The transverse-field Ising model on a strip of 6 edge-sharing triangles, at Γ = 1

With Pauli matrices on 8 sites, H = C − Γ Σ Xᵢ and C = Σ J ZᵢZⱼ over 13 bonds:
J = 2 on 1–2, 2–3, 4–5, 6–7, 7–8
J = 1 on 1–3, 2–4, 3–5, 4–6, 5–7, 6–8
J = −1 on 3–4, 5–6
Bound the lowest energy E₀.

Bounds are rounded outwards (lower ones down, upper ones up), and the values g(b) are rounded down before they are summed. Errors come from the printed bounds.

C is least, −14, in 2 configurations, such as {1,3,4,7} down, which frustrates 1–3, 6–8. So −14 − 8×1 = −22 ≤ E₀ ≤ −14. Give each site half of its bonds' energy, of size at most ½Σ|J|. Xᵢ anticommutes with that, so E₀ ≥ −2×√(1² + 1.5²) − 6×√(1² + 2.5²) ≥ −19.762. That ignores frustration. Sharing out only 0.55C, and bounding the rest by C's minimum, E₀ ≥ −0.45×14 − 2×√(1² + 0.825²) − 6×√(1² + 1.375²) ≥ −19.094.

No off-diagonal element is positive, so E₀ ≥ min Hψ/ψ over configurations, for any ψ > 0 (Barta). Take ψ = r^(C/2) with r = 0.693. If flipping site i raises C by 2bᵢ, then Hψ/ψ = Σ g(bᵢ) with g(b) = −b/2 − 0.693ᵇ, which is at least −2.66 at b = 5, −1.833 at 3, −1.193 at 1, −0.944 at −1, −1.505 at −3, −3.757 at −5. The worst configuration at each value of C:
C | configurations | down spins of the worst | Hψ/ψ
−14 | 2 | {1,3,4,7} | 4g(5) + 2g(3) + 2g(1) ≥ −16.692
−12 | 4 | {2,5,6} | 4g(5) + g(3) + 2g(1) + g(−1) ≥ −15.803
−10 | 6 | {1,2,5,6} | 4g(5) + 2g(1) + 2g(−1) ≥ −14.914
−8 | 12 | {1,4,7} | g(5) + 4g(3) + 2g(1) + g(−3) ≥ −13.883
−6 | 16 | {2,3,5,6} | g(5) + 3g(3) + 2g(1) + g(−1) + g(−3) ≥ −12.994
−4 | 28 | {1,3,4} | 2g(5) + 2g(3) + g(1) + g(−1) + g(−3) + g(−5) ≥ −16.385
−2 | 46 | {2,5} | g(5) + 3g(3) + g(1) + 2g(−3) + g(−5) ≥ −16.119
0 | 40 | {1,2,5} | g(5) + 2g(3) + g(1) + g(−1) + 2g(−3) + g(−5) ≥ −15.23
2 | 26 | {1,4} | 2g(3) + 2g(1) + g(−1) + 2g(−3) + g(−5) ≥ −13.763
4 | 28 | {2} | g(5) + 2g(1) + g(−1) + 3g(−3) + g(−5) ≥ −14.262
6 | 26 | {1,2,3,4} | 2g(3) + 2g(−1) + 2g(−3) + 2g(−5) ≥ −16.078
8 | 12 | {4} | g(3) + g(1) + g(−1) + 3g(−3) + 2g(−5) ≥ −15.999
10 | 4 | {1,2,3,5} | 2g(1) + 4g(−3) + 2g(−5) ≥ −15.92
12 | 4 | {1,2,3} | g(−1) + 6g(−3) + g(−5) ≥ −13.731
14 | 2 | {} | 6g(−3) + 2g(−5) ≥ −16.544
So Barta's bound is E₀ ≥ −16.692.

The eigenvector certifies −15.61856 ≤ E₀ ≤ −15.61855. It has mean X ≈ 0.39, and weight ≈ 0.63 on the 2 minima of C. Optimized Barta and Rayleigh bounds, with sizes counted after symmetry, and errors from that upper end relative to the 1.61855 that it gains below −14:
  log ψ ∝ C (1 parameter): −16.683 (66%) and −15.192 (26%)
  a weight per bond (7 parameters): −15.885 (16%) and −15.437 (11%)
  + ZᵢZⱼ at distance 2 (12 parameters): −15.768 (9.2%) and −15.564 (3.4%)
  + all ZᵢZⱼ (16 parameters): −15.731 (6.9%) and −15.575 (2.7%)
  + any function of each bᵢ (23 parameters): −15.646 (1.7%) and −15.6121 (0.40%)
Minimizing ⟨H⟩ subject only to ⟨O†O⟩ ≥ 0 needs no enumeration. It gives −15.946 (20%; 52 moments) with O spanned by 1 and single Paulis, −15.933 (19%; 114 moments) with bond ZZ too and −15.6252 (0.41%; 687 moments, 0.2 s) with all bond strings.

The two simple lower bounds at other fields, each retuned, with wC shared out among the sites and the rest bounded by C's minimum:
Γ | w | anticommutation ≥ | r | Barta ≥ | E₀ ≤
0.25 | 0.15 | −15.28 | 0.51 | −14.36 | −14.10
3 | 1 | −30.14 | 0.8531 | −28.28 | −26.50
10 | 1 | −82.08 | 0.9512 | −81.41 | −80.70